Bounds on the charge gap of [16]annulene in the Hubbard model

The molecule is C₁₆H₁₆, with the SMILES C1=CC=CC=CC=CC=CC=CC=CC=C1. Its 16 carbons, numbered in that order, have one π orbital each, and the 16 bonds are 1–2–…–16 and 1–16. The Hamiltonian is H = −t Σ hᵢⱼ + U Σ nᵢ↑nᵢ↓, where hᵢⱼ = Σσ (c†ᵢσ cⱼσ + h.c.) hops along a bond. Here t = 1 and U = 4, so energies are in units of t.

E(N) is the lowest energy of this finite lattice model with N π electrons and any spin. We bound Δ = E(17) + E(15) − 2E(16), the model's ionization energy less its electron affinity.

Bounds are rounded outwards (lower ones down, upper ones up). Differences and percentages come from the printed numbers.

The Hückel levels are ±2, ±1.8478 (twice), ±1.4142 (twice), ±0.7654 (twice) and 0 (twice), so 16 free electrons leave an open shell, with two in the two orbitals at 0. The graph is bipartite, so particle–hole symmetry gives E(17) = E(15) + 4.

energy | N = 15 | N = 16 | N = 17 | second difference
free electrons | −20.1096 | −20.1096 | −20.1096 | 0.0000
least interaction energy | 0 | 0 | 4 | 4
best determinant found (upper bounds) | −8.151 | −7.505 | −4.151 | 2.708
matrix-product state (upper bounds) | −10.399 | −9.212 | −6.399 | 1.626

To prove Δ > 0, lower bounds on E(15) and E(17) must add up to more than 2×(−9.212) = −18.424. For each N we minimize ⟨H⟩ over moments for which ⟨A†B⟩ is a positive semidefinite matrix and ⟨A†(Σnᵢ − N)⟩ = 0, averaging over the 32 permutations of the atoms that preserve H, and verify the dual solution in interval arithmetic. For N = 15 and 17 every multiplet has a member with total Sᶻ = ½, so that is fixed too. Rung 0 draws A and B from 1, cᵢσ, nᵢ, nᵢ↑nᵢ↓, cᵢ↑cᵢ↓ and the spins Sᵢ, and each later rung adds a family, all together with adjoints, spin-rotated images and i ↔ j.

rung | added | most moments | seconds | E(15) ≥ | E(16) ≥ | E(17) ≥ | Δ ≥ | Δ ≤
0 | – | 83 | 0.5 | −20.110 | −20.110 | −16.110 | −17.796 | 23.422
1 | nᵢ↓cᵢ↑ on the 16 atoms | 115 | 0.6 | −12.263 | −10.842 | −8.263 | −2.102 | 4.886
2 | Sᶻᵢcⱼ↑ + S⁻ᵢcⱼ↓ on the 16 bonds | 218 | 1.5 | −11.517 | −10.043 | −7.517 | −0.610 | 3.288
3 | Sᶻᵢcₖ↑ + S⁻ᵢcₖ↓ on the 16 pairs i, k two bonds apart | 381 | 5.0 | −11.284 | −9.814 | −7.284 | −0.144 | 2.830
4 | nᵢcⱼ↑ on the 16 bonds | 587 | 13 | −11.200 | −9.795 | −7.200 | 0.024 | 2.792
5 | c†ᵢσ cⱼσ′ and cᵢσ cⱼσ′ on the 16 bonds | 745 | 17 | −11.197 | −9.778 | −7.197 | 0.030 | 2.758
6 | c†ⱼ↓cᵢ↑cᵢ↓ on the 16 bonds | 998 | 28 | −11.044 | −9.639 | −7.044 | 0.336 | 2.480

Rung 4 is the first to prove Δ > 0. By the last, 16 electrons are favoured over both 15 and 17 for every chemical potential between −9.212 + 11.044 = 1.832 and −7.044 + 9.212 = 2.168. Rung 6 shows that the determinants' 2.708 is too high. The last brackets on the three energies are 0.645, 0.427 and 0.645 wide, which makes that on Δ 2.144 wide, or 132% of the trial states' |Δ|.

Rung 6 gives these bounds when it is told less about the sector.

rung 6 with | E(15) ≥ | E(16) ≥ | E(17) ≥ | Δ ≥ | Δ ≤
no condition on Sᶻ | −11.099 | −9.639 | −7.099 | 0.226 | 2.480
only ⟨Σnᵢ⟩ = N | −11.099 | −9.639 | −7.099 | 0.226 | 2.480

These are some of the last rung's uncertified moments, with the symmetry-averaged trial states' in brackets.

moment | N = 15 | N = 16 | N = 17
⟨n₁⟩ | 0.938 (0.938) | 1.000 (1.000) | 1.062 (1.062)
Σ⟨nᵢ↑nᵢ↓⟩ | 1.344 (1.435) | 1.593 (1.599) | 2.344 (2.435)

For other values of U rung 6 gives:

U | E(15) | E(16) | E(17) | Δ ≥ | trial Δ | Δ ≤
1 | [−17.013, −16.862] | [−16.654, −16.449] | [−16.013, −15.862] | −0.128 | 0.174 | 0.584
2 | [−14.532, −14.178] | [−13.774, −13.437] | [−12.532, −12.178] | −0.190 | 0.518 | 1.192
8 | [−7.553, −6.820] | [−5.622, −5.263] | [0.447, 1.180] | 3.420 | 4.886 | 5.604
16 | [−4.994, −4.512] | [−2.951, −2.744] | [11.006, 11.488] | 11.500 | 12.464 | 12.878